Low levels of a Coulomb-plus-two-thirds-power potential for bottomonium, bounded by tangent power laws

In the continuum in three dimensions, H = −0.2∇² + V(r), in GeV and GeV⁻¹, for two quarks of mass 5, with V(r) = −0.4/r + 0.4r^(2/3). A level (n,ℓ) has n radial nodes and angular momentum ℓ. Bound (0,0), (0,1), (1,0), (0,2), (1,1), (0,3), (1,2), (2,1) and (1,3), with errors relative to each level's kinetic energy.

Bounds are rounded outwards (lower ones down, upper ones up). Errors and gaps come from the printed numbers.

Here V′ = 0.4/r² + 4/(15r^(1/3)) is positive, and V″ = −4(9/r³ + 1/r^(4/3))/45. If V is a convex function of h(r), each tangent c + a h lies below V and bounds every level from below, by min–max. Concavity gives upper bounds. Any contact radius t is valid. The tables round the best t, and give the tangent's a and c, the level in the potential a h, and the bound that results. Errors are measured from the middle of the node count's intervals, in the last table.

For h = −1/r, rV″ + 2V′ = 4/(9r^(1/3)) is positive, so V is convex in h. Then a = 0.4 + 4t^(5/3)/15 and c = 2t^(2/3)/3. The Coulomb levels give E ≥ c − 1.25a²/N², with N = n + ℓ + 1. This is best where t³V′ = 0.4t + 4t^(8/3)/15 equals 0.4N².
level | N | t | a | c | level of a h | lower | error
(0,0) | 1 | 0.72 | 0.55424 | 0.5355 | −0.3840 | 0.151 | 19%
(0,1) | 2 | 1.61 | 0.98976 | 0.9158 | −0.3061 | 0.609 | 19%
(1,0) | 2 | 1.61 | 0.98976 | 0.9158 | −0.3061 | 0.609 | 46%
(0,2) | 3 | 2.4 | 1.5472 | 1.1950 | −0.3325 | 0.862 | 16%
(1,1) | 3 | 2.4 | 1.5472 | 1.1950 | −0.3325 | 0.862 | 42%
(0,3) | 4 | 3 | 2.064 | 1.3867 | −0.3328 | 1.053 | 13%
(1,2) | 4 | 3 | 2.064 | 1.3867 | −0.3328 | 1.053 | 36%
(2,1) | 4 | 3 | 2.064 | 1.3867 | −0.3328 | 1.053 | 55%
(1,3) | 5 | 3.7 | 2.7603 | 1.5948 | −0.3810 | 1.213 | 31%

For h = r², rV″ − V′ = −1.2/r² − 16/(45r^(1/3)) is negative, so V is concave in h. Then a = (3/t³ + 2/t^(4/3))/15 and c = 4t^(2/3)/15 − 0.6/t. The oscillator gives E ≤ c + M√(0.2a), with M = 4n + 2ℓ + 3. This is best where t³V′ = 0.4t + 4t^(8/3)/15 equals 0.1M².
level | M | t | a | c | level of a h | upper | error
(0,0) | 3 | 1.19 | 0.22442 | −0.2047 | 0.6356 | 0.431 | 49%
(0,1) | 5 | 2 | 0.077913 | 0.1233 | 0.6242 | 0.748 | 24%
(1,0) | 7 | 2.7 | 0.045625 | 0.2948 | 0.6687 | 0.964 | 50%
(0,2) | 7 | 2.7 | 0.045625 | 0.2948 | 0.6687 | 0.964 | 15%
(1,1) | 9 | 3.4 | 0.03117 | 0.4265 | 0.7106 | 1.138 | 34%
(0,3) | 9 | 3.4 | 0.03117 | 0.4265 | 0.7106 | 1.138 | 11%
(1,2) | 11 | 4 | 0.024124 | 0.5220 | 0.7641 | 1.287 | 25%
(2,1) | 13 | 4.5 | 0.02014 | 0.5935 | 0.8251 | 1.419 | 35%
(1,3) | 13 | 4.5 | 0.02014 | 0.5935 | 0.8251 | 1.419 | 20%

For h = r, V″ = −4(9/r³ + 1/r^(4/3))/45 is negative, so V is concave in h. Then a = 0.4/t² + 4/(15t^(1/3)) and c = 2t^(2/3)/15 − 0.8/t. By scaling, E ≤ c + 0.2ε(5a)^(2/3), where ε is a node-count bound for −∇² + r.
level | ε | t | a | c | level of a h | upper | error
(0,0) | 2.3382 | 1.08 | 0.6028 | −0.6004 | 0.9758 | 0.376 | 36%
(0,1) | 3.3613 | 1.91 | 0.3246 | −0.2136 | 0.9284 | 0.715 | 13%
(1,0) | 4.088 | 2.5 | 0.2605 | −0.0744 | 0.9751 | 0.901 | 33%
(0,2) | 4.2482 | 2.6 | 0.2531 | −0.0556 | 0.9941 | 0.939 | 7.2%
(1,1) | 4.8845 | 3.1 | 0.22451 | 0.0254 | 1.0552 | 1.081 | 18%
(0,3) | 5.051 | 3.3 | 0.21585 | 0.0531 | 1.0629 | 1.116 | 4.5%
(1,2) | 5.6298 | 3.8 | 0.19859 | 0.1142 | 1.1207 | 1.235 | 12%
(2,1) | 6.2077 | 4.2 | 0.18796 | 0.1566 | 1.1912 | 1.348 | 18%
(1,3) | 6.3322 | 4.3 | 0.18562 | 0.1665 | 1.2050 | 1.372 | 8.8%

A validated node count gives the true levels. They are shown with the gap between the best bounds above, the uncertified kinetic energy and mean radius, and the local power 1 + rV″/V′ there:
level | E between | envelope gap | ⟨T⟩ | ⟨r⟩ | power
(0,0) | 0.2277 and 0.2278 | 54% | 0.414 | 0.989 | −0.34
(0,1) | 0.6715 and 0.6716 | 33% | 0.325 | 1.87 | 0.09
(1,0) | 0.7791 and 0.7792 | 80% | 0.367 | 2.34 | 0.22
(0,2) | 0.9147 and 0.9148 | 23% | 0.335 | 2.61 | 0.28
(1,1) | 1.0152 and 1.0153 | 60% | 0.365 | 3.08 | 0.35
(0,3) | 1.0997 and 1.0998 | 18% | 0.358 | 3.27 | 0.38
(1,2) | 1.1896 and 1.1897 | 48% | 0.382 | 3.73 | 0.43
(2,1) | 1.2758 and 1.2759 | 72% | 0.408 | 4.17 | 0.46
(1,3) | 1.3364 and 1.3365 | 39% | 0.404 | 4.32 | 0.47

Of the eight steps between these levels in order of energy, the envelopes prove (0,0) < (0,1). Convexity in −1/r itself (Baumgartner–Grosse–Martin) puts (1,0) above (0,1), (1,1) above (0,2), (1,2) above (0,3) and (2,1) above (1,2), in fact by 0.11, 0.10, 0.090 and 0.086. Concavity in r² puts (1,0) below (0,2), (1,1) below (0,3) and (2,1) below (1,3), in fact by 0.14, 0.085 and 0.061.